Gap at charge neutrality of a Dirac cone in a centred rectangular superlattice with plane group c2mm

In the infinite plane, H = σ·p + U + mσz with p = −i∇ and

U = 0.3 C₂
m = 0.5 − 0.6 C₁
C₁ = cos x cos y
C₂ = cos 2y

The coordinates are the phases of the reciprocal basis vectors b₁ and b₂, the second anticlockwise of the first, and energies are in units of ħ|b₁| times the cone's velocity. Reciprocal vectors G = (h, j) have integer entries with h + j even, and |G|² = h² + 0.75j². Number the bands in order as …, −1, 1, …, continuing from the bare cones. Bound Δ = min E₁(k) − max E₋₁(k).

Bounds, including those on ‖W‖ and |k| below, are rounded outwards (lower ones down, upper ones up). Percentages and bounds on Δ come from the printed numbers.

Subdivision and term-by-term estimates bound the two entries of W = U + mσz: 0.04 ≤ 0.5 − 0.6 C₁ + 0.3 C₂ ≤ 1.4 and −0.96 ≤ −0.5 + 0.6 C₁ + 0.3 C₂ ≤ 0.4. So ‖W‖ ≤ 1.4.

H has no lowest level, so a truncated matrix A gives no bound by itself. In the window |E| < 1.1, and for |k| ≤ 0.875, an omitted wave keeps a margin d = |G| − 0.875 − 1.4 − 1.1. If every d is positive, the omitted block of H − E has an inverse between ±1/d, even while W is being switched on. So by the Schur complement, with N states kept, bands −1 and 1 lie between levels N/2 and N/2 + 1 of A − R and the same levels of A + R, where R = Σ W|p⟩⟨p|W/d over the omitted states. A bound counts only if it falls inside the window. Where a coarse search puts the edges:

states | least d | E₋₁ at Γ, in A | certified | E₁ at Γ, in A | certified
18 | (√7 − 0.875) − 2.5 ≈ −0.73 | −0.4400 | no bound | 0.4421 | no bound
46 | (√15.75 − 0.875) − 2.5 ≈ 0.59 | −0.44001 | [−0.44004, −0.43998] | 0.44216 | [0.44214, 0.44218]

The lattice's symmetries, with the spin turned to match and time reversed for each reflection, leave 1/4 of the zone, a quadrilateral with corners Γ = (0, 0), (0, 1), (7/8, 0) and (1/8, 1).

k | bare cones | E₋₁ | E₁
Γ | 0, 0 | [−0.441, −0.439] | [0.442, 0.443]
(1/2, 1/2) | −0.66, 0.66 | [−0.648, −0.646] | [0.668, 0.669]
(0, 1) | −0.87, 0.87 | [−0.797, −0.795] | [0.876, 0.878]
(7/8, 0) | −0.88, 0.88 | [−0.782, −0.781] | [0.844, 0.845]

A is affine in k. On a triangle, the top Ritz value of A + R in the centre's states up to band −1 is convex, and so greatest at a corner. Six triangles give E₋₁ ≤ −0.317, as the worst cell keeps the better bound that the same test gave on a larger cell, from which it was cut:

corners | top Ritz value there | bound kept from a larger cell
Γ, (0, 1/2), (1/16, 1/2) | −0.371, −0.578, −0.580 | –
Γ, (1/2, 1/2), (1/16, 1/2) | −0.352, −0.604, −0.566 | –
Γ, (7/8, 0), (1/2, 1/2) | −0.303, −0.700, −0.608 | −0.317 on Γ, (7/8, 0), (1/8, 1)
(0, 1/2), (0, 1), (1/16, 1/2) | −0.584, −0.774, −0.584 | –
(1/16, 1/2), (0, 1), (1/8, 1) | −0.570, −0.788, −0.774 | –
(1/16, 1/2), (1/2, 1/2), (1/8, 1) | −0.575, −0.591, −0.747 | –

For E₁, add to A − R a large multiple of the projector on the centre's states up to band −1. By its rank, the least eigenvalue is still at most the level that bounds E₁. That is concave, and so least at a corner. Six triangles give E₁ ≥ 0.317, as the worst cell keeps the better bound that the same test gave on a larger cell, from which it was cut:

corners | least eigenvalue there | bound kept from a larger cell
Γ, (0, 1/2), (1/16, 1/2) | 0.372, 0.585, 0.587 | –
Γ, (1/2, 1/2), (1/16, 1/2) | 0.352, 0.626, 0.572 | –
Γ, (7/8, 0), (1/2, 1/2) | 0.303, 0.764, 0.627 | 0.317 on Γ, (7/8, 0), (1/8, 1)
(0, 1/2), (0, 1), (1/16, 1/2) | 0.590, 0.850, 0.591 | –
(1/16, 1/2), (0, 1), (1/8, 1) | 0.577, 0.869, 0.836 | –
(1/16, 1/2), (1/2, 1/2), (1/8, 1) | 0.581, 0.611, 0.803 | –

Conversely, E₋₁ ≥ −0.440038 at Γ and E₁ ≤ 0.442179 there too, so Δ ≤ 0.882217. The slack is the distance to that, as a share of its size. Now bisect the worst cell repeatedly, each half keeping its parent's bound if that is better.

triangles | max E₋₁ ≤ | min E₁ ≥ | Δ ≥ | slack | time
6 + 6 | −0.317 | 0.317 | 0.634 | 28% | 72 ms
24 + 24 | −0.4369 | 0.4390 | 0.8759 | 0.72% | 0.3 s
100 + 100 | −0.439986 | 0.442149 | 0.882135 | 0.0093% | 1.3 s

So 0.882135 ≤ Δ ≤ 0.882217. Discarding the cells whose bounds rule them out puts the maximum within 0.014 of Γ and the minimum within 0.014 of Γ, up to symmetry.